Be₃He¹³⁺ as an irregular planar cluster: a two-sided bound from Temple's inequality, with the next level bounded by Sturmians

An electron moves around these fixed nuclei, with positions (x, y, z) in bohr:
  1: charge 2 at (−0.48, −0.18, 0)
  2: charge 4 at (0.02, −0.31, 0)
  3: charge 4 at (−0.33, 0.27, 0)
  4: charge 4 at (0.38, 0.07, 0)
E is the ground-state energy. In atomic units, without the constant repulsion between the nuclei, H = −∇²/2 + V, where V is the sum over the nuclei of −(charge)/(distance from the nucleus). Write Δ for ∇².
A variational calculation with many Gaussians gives E ≈ −27.429 (computed). It guides the search, but the proof does not rely on it. The task is to bound E from both sides, without a basis set. Proved bounds are rounded outwards at each step, and the window comes from the printed bounds.

Let E₁ be the next level among states that are even in z, as the lowest one is. On these states (H − E)(H − E₁) ≥ 0, as no level lies between. For a trial state with mean ⟨H⟩ < E₁ and variance σ² = ⟨H²⟩ − ⟨H⟩², that gives
  ⟨H⟩ − σ²/(E₁ − ⟨H⟩) ≤ E ≤ ⟨H⟩ (Temple's inequality).
E₁ may be replaced by a proved lower bound that is still above ⟨H⟩, but not by a variational estimate, which is too high. So first bound E₁ from below.

Let T = (k² − ∇²)/2. By the Birman–Schwinger principle, H has as many levels below −k²/2 as −kT⁻¹V has eigenvalues above k. For one nucleus of charge Z, that operator's eigenvalues are Z/n, and its eigenfunctions are the Sturmians of shell n, which are hydrogen-like orbitals that all have the exponent k. Keep the shells n ≤ N on each nucleus, and raise its other eigenvalues to Z/(N + 1). In the inner product ⟨f|T|g⟩, that gives
  −kT⁻¹V ≤ C + F,
where the number C is the sum of Z/(N + 1) over the nuclei, and F is the sum of Z(1/n − 1/(N + 1)) times the projection on each shell that is kept. F has finite rank, so its eigenvalues are those of a small matrix of the Sturmians' overlaps. These are polynomials times exponentials, such as (1 + kR) exp(−kR) for two 1s Sturmians a distance R apart. If C plus F's second largest eigenvalue on these states is at most k, then E₁ ≥ −k²/2. Here are the smallest such k, rounded up, as shells are added:
  N | size of the matrix | C | k | F's two largest eigenvalues | −k²/2, rounded down
  1 | 4 | 7.000 | 9 | 2.122, 1.996 | −40.5
  2 | 16 | 4.667 | 7.39 | 3.256, 2.715 | −27.4
  3 | 40 | 3.500 | 6.82 | 4.350, 3.320 | −23.3
At k = 6.82, the condition was verified in interval arithmetic, which proves E₁ ≥ −23.3.

Terms that are alike share a coefficient, and are written as sums:
  Σ is over all the nuclei
  Σ_A is over nucleus 1
  Σ_B is over nucleus 2
  Σ_C is over nucleus 3
  Σ_D is over nucleus 4
  Σ_K is over the pair (1, 3), 0.47 apart
  Σ_L is over the pair (1, 2), 0.52 apart
  Σ_M is over the pair (2, 4), 0.52 apart
  Σ_O is over the pair (3, 4), 0.74 apart
  Σ_T is over the triple (1, 2, 3)
  Σ_U is over the triple (2, 3, 4)
Inside a sum, a, b and d are the electron's distances from the first, second and third nucleus. So |∇a| = 1 and Δa = 2/a, and c = ∇a·∇b is the cosine of the angle between the directions to the two nuclei. Also r² = x² + y² + z².

Now take ψ = P, with P a combination of Slater-like functions, so that Hψ = VP − ΔP/2. The variance is the mean square of Hψ/ψ − ⟨H⟩, the deviation of the local energy. The tables of regions show where that is large, but do not steer the search. Each round scans a fixed list of functions, with exponents and constants sized from the variational calculation, skipping any that are nearly combinations of those in use. Of the candidates that do not raise ⟨H⟩ too far, it keeps the one that gives the least σ². The others shown are sampled afterwards, favouring a low σ² or ⟨H⟩ but leaving out near-ties with the one kept. These rounds are only computed, and the last state is then treated rigorously.

Using the computed E, draw an exponent at random near 0.9√(−2E), and round it. Start with equal orbitals on all the nuclei, P = Σ(exp(−6.4a)).
Then ⟨H⟩ ≈ −24.73 and σ² ≈ 230. Temple's correction is about 230/1.4 ≈ 160.

Round 1. The variance comes from these regions:
  region | probability | share of σ² | mean deviation there
  within 0.2 of nucleus 1 | 11% | 53% | 17
  within 0.2 of nucleus 2 | 11% | 10% | 2
  within 0.2 of nucleus 3 | 10% | 11% | 5
  within 0.2 of nucleus 4 | 9% | 13% | 7
  in between | 56% | 13% | −6
  over 0.5 from every nucleus | 3% | under 0.5% | −3.5
Some of the candidates have these Laplacians:
  f = Σ_L(exp(−6.4a − 3.2b)), Δf = Σ_L((−12.8/a − 6.4/b + 10.24(5 + 4c)) exp(−6.4a − 3.2b)).
  f = exp(−6.4√(0.3 + r²)), Δf = (40.96r²/(0.3 + r²) + 6.4r²/((0.3 + r²)√(0.3 + r²)) − 19.2/√(0.3 + r²)) exp(−6.4√(0.3 + r²)).
  f = Σ_M(exp(−3.2a − 3.2b)/(a + b)), Δf = Σ_M((−6.4/(a(a + b)) − 6.4/(b(a + b)) + 20.48(1 + c)/(a + b) − 2/(a(a + b)²) − 2/(b(a + b)²) + 12.8(1 + c)/(a + b)² + 4(1 + c)/(a + b)³) exp(−3.2a − 3.2b)).
  f = Σ_M((a − b)² exp(−3.2a − 3.2b)), Δf = Σ_M((4(a − b)/a − 6.4(a − b)²/a − 4(a − b)/b − 6.4(a − b)²/b + 4(1 − c) + 20.48(1 + c)(a − b)²) exp(−3.2a − 3.2b)).
With the coefficients that minimize σ² for each of the 90 candidates, the results include:
  function | its coefficient | ⟨H⟩ | σ²
  Σ_T((a + b + d) exp(−2.2a − 2.2b − 2.2d)) | 15 | −25.72 | 23.6
  Σ_L(exp(−6.4a − 3.2b)) | −2.8 | −24.90 | 187
  exp(−6.4√(0.3 + r²)) | 42 | −26.86 | 23.8
  Σ_U(exp(−2.2a − 2.2b − 2.2d)) | 24 | −27.05 | 14.2
  Σ_M(exp(−3.2a − 3.2b)/(a + b)) | 4.9 | −25.05 | 133
  Σ_M((a − b)² exp(−3.2a − 3.2b)) | −5.2 | −24.78 | 219
Keep Σ_U(exp(−2.2a − 2.2b − 2.2d)). Rounded, P = Σ(exp(−6.4a)) + 24 Σ_U(exp(−2.2a − 2.2b − 2.2d)).
Then ⟨H⟩ ≈ −27.1 and σ² ≈ 14. Temple's correction is about 14/3.8 ≈ 3.7.

Round 2. The variance comes from these regions:
  region | probability | share of σ² | mean deviation there
  within 0.2 of nucleus 1 | 3% | 39% | 4
  within 0.2 of nucleus 2 | 10% | 16% | −3.3
  within 0.2 of nucleus 3 | 5% | 3% | −2.0
  within 0.2 of nucleus 4 | 8% | 4% | −1.1
  in between | 69% | 38% | 0.6
  over 0.5 from every nucleus | 5% | under 0.5% | within ±0.05
Some of the candidates have these Laplacians:
  f = Σ_K(exp(−10a − 10b)), Δf = Σ_K((−20/a − 20/b + 200 + 200c) exp(−10a − 10b)).
  f = Σ_L((a − b) exp(−6.4a)), Δf = Σ_L((2/a − 12.8(a − b)/a − 2/b + 12.8(c − 1) + 40.96(a − b)) exp(−6.4a)).
  f = Σ_K((a − b) exp(−6.4a)), Δf = Σ_K((2/a − 12.8(a − b)/a − 2/b + 12.8(c − 1) + 40.96(a − b)) exp(−6.4a)).
With the coefficients that minimize σ² for each of the 89 candidates, the results include:
  function | its coefficient | ⟨H⟩ | σ²
  Σ_L(exp(−6.4a − 3.2b)) | −2.8 | −27.06 | 9.98
  Σ_K(exp(−10a − 10b)) | −12 | −27.07 | 13.4
  Σ_L((a − b) exp(−6.4a)) | 1.2 | −27.24 | 4.83
  Σ_K((a − b) exp(−6.4a)) | 1.3 | −27.22 | 4.68
Keep Σ_K((a − b) exp(−6.4a)). Rounded, P = Σ(exp(−6.4a)) + 14 Σ_U(exp(−2.2a − 2.2b − 2.2d)) + 1.3 Σ_K((a − b) exp(−6.4a)).
Then ⟨H⟩ ≈ −27.2 and σ² ≈ 4.7. Temple's correction is about 4.7/3.9 ≈ 1.2.

Round 3. The variance comes from these regions:
  region | probability | share of σ² | mean deviation there
  within 0.2 of nucleus 1 | 2% | 7% | 0.1
  within 0.2 of nucleus 2 | 10% | 13% | −1.9
  within 0.2 of nucleus 3 | 7% | 14% | 0.2
  within 0.2 of nucleus 4 | 9% | 7% | 0.6
  in between | 68% | 59% | 0.2
  over 0.5 from every nucleus | 4% | under 0.5% | within ±0.05
Some of the candidates have these Laplacians:
  f = exp(−10√(0.1 + r²)), Δf = (100r²/(0.1 + r²) + 10r²/((0.1 + r²)√(0.1 + r²)) − 30/√(0.1 + r²)) exp(−10√(0.1 + r²)).
  f = Σ_A(a³ exp(−6.4a)), Δf = Σ_A((12a − 51.2a² + 40.96a³) exp(−6.4a)).
  f = Σ_M(ab exp(−10a − 10b)), Δf = Σ_M((2a/b + 2b/a − 20a(2 + c) − 20b(2 + c) + 2c + 200ab(1 + c)) exp(−10a − 10b)).
  f = Σ_L(exp(−1.28a − 5.12b)), Δf = Σ_L((−2.56/a − 10.24/b + 1.6384(17 + 8c)) exp(−1.28a − 5.12b)).
  f = Σ_A(exp(−6.4a)), Δf = Σ_A((40.96 − 12.8/a) exp(−6.4a)).
  f = y exp(−6.4√(0.1 + r²))/(0.1 + r²), Δf = (−32y/((0.1 + r²)√(0.1 + r²)) − 10y/(0.1 + r²)² + 40.96r²y/(0.1 + r²)² + 32r²y/((0.1 + r²)²√(0.1 + r²)) + 8r²y/(0.1 + r²)³) exp(−6.4√(0.1 + r²)).
With the coefficients that minimize σ² for each of the 88 candidates, the results include:
  function | its coefficient | ⟨H⟩ | σ²
  exp(−10√(0.1 + r²)) | −7.6 | −27.25 | 3.25
  Σ_A(a³ exp(−6.4a)) | 2.3 | −27.23 | 4.57
  Σ_M(ab exp(−10a − 10b)) | 83 | −27.23 | 4.61
  Σ_L(exp(−1.28a − 5.12b)) | 1.6 | −27.34 | 3.04
  Σ_A(exp(−6.4a)) | no gain (meaning under about 1%)
  y exp(−6.4√(0.1 + r²))/(0.1 + r²) | −0.36 | −27.25 | 4.42
Keep Σ_L(exp(−1.28a − 5.12b)). Rounded, P = Σ(exp(−6.4a)) + 16 Σ_U(exp(−2.2a − 2.2b − 2.2d)) + 1.2 Σ_K((a − b) exp(−6.4a)) + 2 Σ_L(exp(−1.28a − 5.12b)).
Then ⟨H⟩ ≈ −27.35 and σ² ≈ 3.1. Temple's correction is about 3.1/4.1 ≈ 0.76.

Round 4. The variance comes from these regions:
  region | probability | share of σ² | mean deviation there
  within 0.2 of nucleus 1 | 3% | 4% | −0.3
  within 0.2 of nucleus 2 | 14% | 26% | 0.5
  within 0.2 of nucleus 3 | 5% | 9% | −1.1
  within 0.2 of nucleus 4 | 7% | 5% | −0.8
  in between | 67% | 56% | 0.1
  over 0.5 from every nucleus | 4% | under 0.5% | within ±0.05
Some of the candidates have these Laplacians:
  f = Σ_M(ab exp(−5a − 5b)), Δf = Σ_M((2a/b + 2b/a − 10a(2 + c) − 10b(2 + c) + 2c + 50ab(1 + c)) exp(−5a − 5b)).
  f = Σ_B(a exp(−6.4a)), Δf = Σ_B((2/a − 25.6 + 40.96a) exp(−6.4a)).
  f = z² exp(−10√(0.1 + r²)), Δf = (2 + 100r²z²/(0.1 + r²) + 10r²z²/((0.1 + r²)√(0.1 + r²)) − 70z²/√(0.1 + r²)) exp(−10√(0.1 + r²)).
  f = Σ_D(exp(−10a)), Δf = Σ_D((100 − 20/a) exp(−10a)).
With the coefficients that minimize σ² for each of the 87 candidates, the results include:
  function | its coefficient | ⟨H⟩ | σ²
  Σ_M(ab exp(−5a − 5b)) | 23 | −27.380 | 2.39
  exp(−10√(0.1 + r²)) | −7.6 | −27.361 | 2.03
  Σ_B(a exp(−6.4a)) | 1.7 | −27.378 | 1.92
  z² exp(−10√(0.1 + r²)) | no gain
  Σ_D(exp(−10a)) | no gain
Keep Σ_B(a exp(−6.4a)). Rounded, P = Σ(exp(−6.4a)) + 13 Σ_U(exp(−2.2a − 2.2b − 2.2d)) + 1.2 Σ_K((a − b) exp(−6.4a)) + 2 Σ_L(exp(−1.28a − 5.12b)) + 2 Σ_B(a exp(−6.4a)).
Then ⟨H⟩ ≈ −27.38 and σ² ≈ 2.0. Temple's correction is about 2.0/4.1 ≈ 0.49.

Round 5. The variance comes from these regions:
  region | probability | share of σ² | mean deviation there
  within 0.2 of nucleus 1 | 2% | 7% | 0.1
  within 0.2 of nucleus 2 | 15% | 11% | 0.2
  within 0.2 of nucleus 3 | 5% | 20% | −1.0
  within 0.2 of nucleus 4 | 6% | 8% | −0.9
  in between | 67% | 52% | 0.1
  over 0.5 from every nucleus | 5% | 2% | 0.6
Some of the candidates have these Laplacians:
  f = Σ_D(exp(−20a)), Δf = Σ_D((400 − 40/a) exp(−20a)).
  f = x² exp(−6.4√(0.3 + r²))/(0.3 + r²), Δf = (2/(0.3 + r²) − 44.8x²/((0.3 + r²)√(0.3 + r²)) − 14x²/(0.3 + r²)² + 40.96r²x²/(0.3 + r²)² + 32r²x²/((0.3 + r²)²√(0.3 + r²)) + 8r²x²/(0.3 + r²)³) exp(−6.4√(0.3 + r²)).
  f = Σ_M((a + b)² exp(−3.2a − 3.2b)), Δf = Σ_M((4(a + b)/a − 6.4(a + b)²/a + 4(a + b)/b − 6.4(a + b)²/b + 4(1 + c) − 25.6(1 + c)(a + b) + 20.48(1 + c)(a + b)²) exp(−3.2a − 3.2b)).
With the coefficients that minimize σ² for each of the 86 candidates, the results include:
  function | its coefficient | ⟨H⟩ | σ²
  Σ_L(exp(−6.4a − 3.2b)) | 0.39 | −27.380 | 1.89
  exp(−10√(0.1 + r²)) | −5.9 | −27.393 | 1.32
  Σ_D(exp(−20a)) | −0.036 | −27.384 | 1.85
  x² exp(−6.4√(0.3 + r²))/(0.3 + r²) | 24 | −27.405 | 1.05
  Σ_M((a + b)² exp(−3.2a − 3.2b)) | 0.35 | −27.380 | 1.89
Keep x² exp(−6.4√(0.3 + r²))/(0.3 + r²). Rounded, P = Σ(exp(−6.4a)) + 13 Σ_U(exp(−2.2a − 2.2b − 2.2d)) + 1.2 Σ_K((a − b) exp(−6.4a)) + 2 Σ_L(exp(−1.28a − 5.12b)) + 1.6 Σ_B(a exp(−6.4a)) + 24x² exp(−6.4√(0.3 + r²))/(0.3 + r²).
Then ⟨H⟩ ≈ −27.41 and σ² ≈ 1.1. Temple's correction is about 1.1/4.1 ≈ 0.27.

Round 6. The variance comes from these regions:
  region | probability | share of σ² | mean deviation there
  within 0.2 of nucleus 1 | 3% | 14% | 0.8
  within 0.2 of nucleus 2 | 14% | 12% | −0.1
  within 0.2 of nucleus 3 | 5% | 19% | −1.1
  within 0.2 of nucleus 4 | 7% | 10% | −0.6
  in between | 66% | 39% | 0.1
  over 0.5 from every nucleus | 5% | 6% | 0.6
Some of the candidates have these Laplacians:
  f = Σ_C(exp(−20a)), Δf = Σ_C((400 − 40/a) exp(−20a)).
  f = Σ_C(exp(−10a)), Δf = Σ_C((100 − 20/a) exp(−10a)).
  f = Σ_A(a exp(−10a)), Δf = Σ_A((2/a − 40 + 100a) exp(−10a)).
  f = Σ_O(exp(−1.28a − 5.12b)), Δf = Σ_O((−2.56/a − 10.24/b + 1.6384(17 + 8c)) exp(−1.28a − 5.12b)).
With the coefficients that minimize σ² for each of the 85 candidates, the results include:
  function | its coefficient | ⟨H⟩ | σ²
  Σ_C(exp(−20a)) | −0.054 | −27.407 | 0.882
  Σ_C(exp(−10a)) | −0.093 | −27.404 | 0.931
  exp(−10√(0.1 + r²)) | −3.2 | −27.408 | 0.903
  Σ_A(a exp(−10a)) | −0.34 | −27.407 | 1.03
  Σ_O(exp(−1.28a − 5.12b)) | no gain
Keep Σ_C(exp(−20a)). Rounded, P = Σ(exp(−6.4a)) + 12 Σ_U(exp(−2.2a − 2.2b − 2.2d)) + 1.2 Σ_K((a − b) exp(−6.4a)) + 1.7 Σ_L(exp(−1.28a − 5.12b)) + 1.6 Σ_B(a exp(−6.4a)) + 20x² exp(−6.4√(0.3 + r²))/(0.3 + r²) − 0.05 Σ_C(exp(−20a)).
Then ⟨H⟩ ≈ −27.41 and σ² ≈ 0.89. Temple's correction is about 0.89/4.1 ≈ 0.22.
One more round still finds a gain, but only six rounds were planned, so stop here.

For the last state kept, integration with interval arithmetic on boxes, with separate bounds at the nuclei and far away, gives −27.415 ≤ ⟨H⟩ ≤ −27.399 and σ² ≤ 0.903. Temple's correction is at most 0.903/4.09 ≤ 0.221, which proves −27.636 ≤ E ≤ −27.399, a window of 0.24.